Temple and Schur bounds for Mn₄ as a butterfly

Sites 1, 3, 4 are Mn⁴⁺ (s = 3/2); site 2 is Mn³⁺ (s = 2). H = Σ J Sᵢ·Sⱼ over 5 bonds (model values, cm⁻¹):
J = 70 on 2–4
J = 40 on 2–3
J = 30 on 1–2
J = −20 on 1–3
J = −16 on 1–4
Bound E(S), the lowest energy of total spin S, and find the ground state's spin.

Bounds are rounded outwards (lower ones down, upper ones up), and the squared elements w and the terms of Schur's sum are rounded up. Errors and differences come from the printed numbers.

With S(…) summing spins, H is H₀ = −20 S₁·S(3,4) + 40 S(1,3,4)·S₂ plus V = −10 S₁·S₂ + 4 S₁·S₄ + 30 S₂·S₄. If S(3,4) and S(1,3,4) have spins a and b, H₀ has Kambe's levels ε = 10 a(a+1) − 30 b(b+1) + 20 S(S+1) − 82.5. Piece by piece,
  4 S₄·S(1,2) ≥ −4×(3/2)×(7/2 + 1) = −27
  −10 S₁·S₂ ≥ −10×(3/2)×2 = −30
  26 S₂·S₄ ≥ −26×(3/2)×(2 + 1) = −117
Pairs in several pieces get their full J: 26 + 4 = 30 on 2–4. So V ≥ −27 − 30 − 117 = −174.

By Weyl, a sector's nth level is at least its nth ε − 174; ρ is this bound for n = 2. Its first Kambe state has ⟨H⟩ = η ≥ E, where each bond of V adds J × projection factors × the dot product of the groups it joins. V's squared elements w to other states follow from 6j symbols, and only nonzero ones are listed. Temple gives E ≥ η − Σw/(ρ − η) if η < ρ. The Schur complement gives E ≥ L if L < ρ and Σ w/(ε − 174 − L) ≤ η − L.

S = 5/2, 12 multiplets: (a, b) = (3, 9/2) at ε = −530, (2, 7/2) at −320, (3, 7/2) at −260, (1, 5/2) at −150, …
  η = −530 − 10×(1/3)×(−11) + 4×(1/2)×(9/2) + 30×(1/3)×(−11) = −1783/3, between −594.334 and −594.333, and ρ = −494.
  To (2, 7/2) at −320: w = 30²×25/24 = 937.5
  To (3, 7/2) at −260: w = (−2×10 − 30)²×25/72 < 868.1
  Temple: E ≥ −594.334 − 1805.6/100.333 ≥ −612.34.
  Schur: L = −607.59 works, as 937.5/113.59 + 868.1/173.59 ≤ 8.254 + 5.001 = 13.255 ≤ 13.256.

S = 3/2, 11 multiplets: (a, b) = (2, 7/2) at ε = −420, (3, 7/2) at −360, (1, 5/2) at −250, (2, 5/2) at −210, …
  η = −420 − 10×(3/7)×(−9) + 4×(1/2)×3 + 30×(2/7)×(−9) = −3168/7, between −452.572 and −452.571, and ρ = −534.
  To (3, 7/2) at −360: w = (7×4 − 4×30)²×27/784 < 291.5
  To (1, 5/2) at −250: w = 30²×48/35 < 1235
  To (2, 5/2) at −210: w = (−2×10 − 30)²×12/49 < 612.3
  To (3, 5/2) at −150: w = 30²×3/490 < 5.511
  Temple fails, as η ≥ ρ.
  Schur: L = −538.13 works, as 291.5/4.13 + 1235/114.13 + 612.3/154.13 + 5.511/214.13 ≤ 70.582 + 10.821 + 3.973 + 0.026 = 85.402 ≤ 85.558.

S = 7/2, 10 multiplets: (a, b) = (3, 9/2) at ε = −390, (2, 7/2) at −180, (3, 7/2) at −120, (1, 5/2) at −10, …
  η = −390 − 10×(1/3)×(−15/2) + 4×(1/2)×(9/2) + 30×(1/3)×(−15/2) = −431, and ρ = −354.
  To (2, 7/2) at −180: w = 30²×33/16 < 1856.3
  To (3, 7/2) at −120: w = (−2×10 − 30)²×11/16 < 1718.8
  Temple: E ≥ −431 − 3575.1/77 ≥ −477.43.
  Schur: L = −459.08 works, as 1856.3/105.08 + 1718.8/165.08 ≤ 17.6656 + 10.412 = 28.0776 ≤ 28.08.

S = 1/2, 7 multiplets: (a, b) = (1, 5/2) at ε = −310, (2, 5/2) at −270, (3, 5/2) at −210, (0, 3/2) at −180, …
  η = −310 − 10×(3/5)×(−7) + 4×(1/2)×(3/2) + 30×(1/5)×(−7) = −307, and ρ = −444.
  To (2, 5/2) at −270: w = (5×4 − 4×30)²×63/500 = 1260
  To (0, 3/2) at −180: w = 30²×3/4 = 675
  To (1, 3/2) at −160: w = (−2×10 − 30)²×9/100 = 225
  To (2, 3/2) at −120: w = 30²×3/125 = 21.6
  Temple fails, as η ≥ ρ.
  Schur: L = −453.18 works, as 1260/9.18 + 675/99.18 + 225/119.18 + 21.6/159.18 ≤ 137.255 + 6.806 + 1.888 + 0.136 = 146.085 ≤ 146.18.

Diagonalization certifies −601.0400 ≤ E(5/2) ≤ −601.0399. Errors from that upper end, relative to η − E ≈ −594.333 + 601.0399 = 6.7069, with Schur and Ritz keeping the lowest Kambe states exactly:
  Weyl: ≥ −704 (1535%)
  Temple: ≥ −612.34 (168%)
  1 state: ≥ −607.59 (97.7%), ≤ −594.333 (100%)
  2 states: ≥ −602.83 (27%), ≤ −597.99 (45%)
  3 states: ≥ −601.19 (2.2%), ≤ −600.77 (4.0%)
  5 states: ≥ −601.055 (0.23%), ≤ −600.990 (0.74%)
  9 states: ≥ −601.0401 (<0.01%), ≤ −601.0395 (<0.01%)
Second-order perturbation theory, −594.333 − 937.5/210 − 868.1/270 ≈ −602.01, is too low by 14% of η − E.

For other spins Weyl gives E(9/2) ≥ −384 from (3, 9/2), E(11/2) ≥ −164 from (3, 9/2), E(13/2) ≥ 96 from (3, 9/2). So S = 5/2 is lowest, by between −538.13 + 601.0399 = 62.9099 and −452.571 + 601.04 = 148.469 cm⁻¹.